Bounds on the magnetization curve of the spin-1/2 Heisenberg antiferromagnet on a bond-depleted body-centred cubic lattice, J = (1/2, 1, 1/3, 1)

Spins 1/2 sit on an infinite body-centred cubic lattice with 1/3 of its bonds removed. Its 3D cell has three sites (A, B1, B2), and A(1,0,0) is A shifted by (1,0,0) cells. Each cell's eight bonds form four symmetry classes:
class 1, J₁ = 1/2: B1–B2 (making dimers)
class 2, J₂ = 1: A–A(1,0,0) (making chains)
class 3, J₃ = 1/3: B1–B2(0,0,1), B1–B2(0,1,1) (making chains)
class 4, J₄ = 1: A–B1(−1,0,0), A–B1(−1,−1,0), A–B2, A–B2(0,−1,0) (making one-dimensional strands)
H = Σ J Sᵢ·Sⱼ − h Σ Sᶻᵢ counts each bond once, with ħ = 1. Bound the ground-state energy per site e at every h ≥ 0, and the field h* at which all spins become polarized.

Decimal bounds and ranges are rounded outwards (lower ends down, upper ends up). Gaps and the trial energy's size come from the rounded bounds.

Let c₁, c₂, c₃, c₄ be the mean of ⟨S·S⟩ over each class, and m that of ⟨Sᶻ⟩, which by site letter is m = (1/3)m(A) + (2/3)m(B). Then e = (1/6)c₁ + (1/3)c₂ + (2/9)c₃ + (4/3)c₄ − hm. A piece with total spin T has Tᶻ ≤ T, so any rising line under its levels, plotted against T, is an operator inequality in Tᶻ. Averaged over the piece's symmetry copies, it holds for these means in any state. S₁, S₂, … are a piece's spins as listed, and a sum of spins shares its letter with its quantum number.

The bond B1–B2 has levels −3/4, 1/4 at T = 0, 1, so c₁ ≥ max[−3/4, 2m(B) − 3/4].
The bond A–A(1,0,0) likewise gives c₂ ≥ max[−3/4, 2m(A) − 3/4].
The bond B1–B2(0,0,1) likewise gives c₃ ≥ max[−3/4, 2m(B) − 3/4].
The bond A–B1(−1,0,0) likewise gives c₄ ≥ max[−3/4, m(A) + m(B) − 3/4].
(a) On the four-arm star {A, B2, B1(−1,0,0), B2(0,−1,0), B1(−1,−1,0)}, K = S₂+S₃+S₄+S₅ and T = S₁+K give S₁·K = (1/2)T(T+1) − (1/2)K(K+1) − 3/8. Its lowest level for each T is −1, −3/2, 1 at T = 1/2, 3/2, 5/2, and Tᶻ averages to m(A) + 4m(B). So
  4c₄ ≥ max[−3/2, (5/2)m(A) + 10m(B) − 21/4].
(b) On the six-arm star {A, B2, A(1,0,0), A(−1,0,0), B1(−1,0,0), B2(0,−1,0), B1(−1,−1,0)}, K = S₂+…+S₇ and T = S₁+K give S₁·K = (1/2)T(T+1) − (1/2)K(K+1) − 3/8. Its lowest level for each T is −1, −3/2, −2, 3/2 at T = 1/2, 3/2, 5/2, 7/2, and Tᶻ averages to 3m(A) + 4m(B). So
  2c₂ + 4c₄ ≥ max[−2, (21/2)m(A) + 14m(B) − 43/4].
(c) On the five-arm star {B1, B2, A(1,0,0), B2(0,0,1), A(1,1,0), B2(0,1,1)}, K = S₂+…+S₆ and T = S₁+K give S₁·K = (1/2)T(T+1) − (1/2)K(K+1) − 3/8. Its lowest level for each T is −3/4, −5/4, −7/4, 5/4 at T = 0, 1, 2, 3, and Tᶻ averages to 2m(A) + 4m(B). So
  c₁ + 2c₃ + 2c₄ ≥ max[−7/4, 6m(A) + 12m(B) − 31/4].

Minimizing e under these, with c₁ ≤ 1/4, c₂ ≤ 1/4, c₃ ≤ 1/4, c₄ ≤ 1/4, |m(A)| ≤ 1/2 and |m(B)| ≤ 1/2, gives a broken line:
h | optimal c₁, c₂, c₃, c₄ | optimal m(A), m(B) | e ≥
0 to 1/6 | −3/4, −1/4, −1/8, −3/8 | 1/4, 0 | −53/72 − (1/12)h
1/6 to 1/3 | −1/2, −1/4, −1/4, −3/8 | 1/4, 1/8 | −13/18 − (1/6)h
1/3 to 11/6 | −1/3, −1/4, −1/3, −3/8 | 1/6, 5/24 | −77/108 − (7/36)h
11/6 to 20/9 | −5/14, −9/28, −5/14, −19/56 | 3/14, 11/56 | −44/63 − (17/84)h
20/9 to 91/18 | 1/18, −19/36, 1/18, −17/72 | 1/9, 29/72 | −38/81 − (11/36)h
above 91/18 | 1/4, 1/4, 1/4, 1/4 | 1/2, 1/2 | 37/72 − (1/2)h
As e is concave in h, and its slope is at least −1/2, only the corners need proof, each by a positive combination of the inequalities. For example:
  h = 0: e = (1/18)c₁ + (4/9)c₄ + (1/3)(c₂ + 2c₄) + (1/9)(c₁ + 2c₃ + 2c₄) ≥ −1/24 − 1/6 − 1/3 − 7/36 = −53/72
  h = 11/6: e = (5/36)(c₁ − 2m(B)) + (1/6)(c₃ − 2m(B)) + (11/18)(c₄ − m(A) − m(B)) + (1/3)(c₂ + 2c₄) + (1/36)(c₁ + 2c₃ + 2c₄) ≥ −5/48 − 1/8 − 11/24 − 1/3 − 7/144 = −77/72
  h = 91/18: e = (1/6)(c₁ − 2m(B)) + (1/3)(c₂ − 2m(A)) + (2/9)(c₃ − 2m(B)) + (40/81)(c₄ − m(A) − m(B)) + (17/162)(8c₄ − 5m(A) − 20m(B)) ≥ −1/8 − 1/4 − 1/6 − 10/27 − 119/108 = −145/72

Trial states give upper bounds. In the cone state the spins have azimuth 0° at A, 0° at B1, 180° at B2, advancing by 180°, 0° and 0° per cell along the axes, and one polar angle θ. So e ≤ −(37/72) sin²θ + (37/72) cos²θ − (1/2)h cos θ, which is least at cos θ = (9/37)h, up to 1.
State 1 has all spins up: c₁ = 1/4, c₂ = 1/4, c₃ = 1/4, c₄ = 1/4 and m = 1/2, so e ≤ 37/72 − (1/2)h.

The pieces are added one at a time below. Gaps are relative to 0.513, the size of the trial energy at h = 0. The last column is what the inequalities allow once e is at most the trial energy, before that is rounded.
h | e ≥ from bonds | with (a) | with (b) | with (c) | e ≤ | gap | m over its saturated value
0 | −1.542 | −1.042 | −0.875 | −0.737 | −0.513 (cone) | 44% | ≤ 0.58
1 | −1.542 | −1.042 | −0.959 | −0.908 | −0.574 (cone) | 65% | ≤ 0.71
2 | −1.542 | −1.250 | −1.112 | −1.104 | −0.757 (cone) | 68% | 0.02 to 0.83
3 | −1.653 | −1.500 | −1.386 | −1.386 | −1.061 (cone) | 63% | 0.21 to 0.93
4 | −1.820 | −1.750 | −1.692 | −1.692 | −1.486 (cone) | 40% | 0.38 to 1.00
5 | −2.153 | −2.000 | −1.997 | −1.997 | −1.986 (state 1) | 2.1% | 0.60 to 1.00

Above h = 91/18 the lower bound equals the polarized state's energy, so h* ≤ 91/18. The cone is lower than that state up to h = 37/9. Small tilts εu, with u = 5, 2, −2 on A, B1, B2 and reversed with each step along the first axis, do better. As Σ(uᵢ − uⱼ)² is 16, 100, 32 and 196 by class, they change a cell's energy by ε²/2 times hΣSᵢuᵢ² − ΣJSᵢSⱼ(uᵢ − uⱼ)² = (33/2)h − 236/3, which is negative for h < 472/99. So 4.767 ≤ h* ≤ 5.056.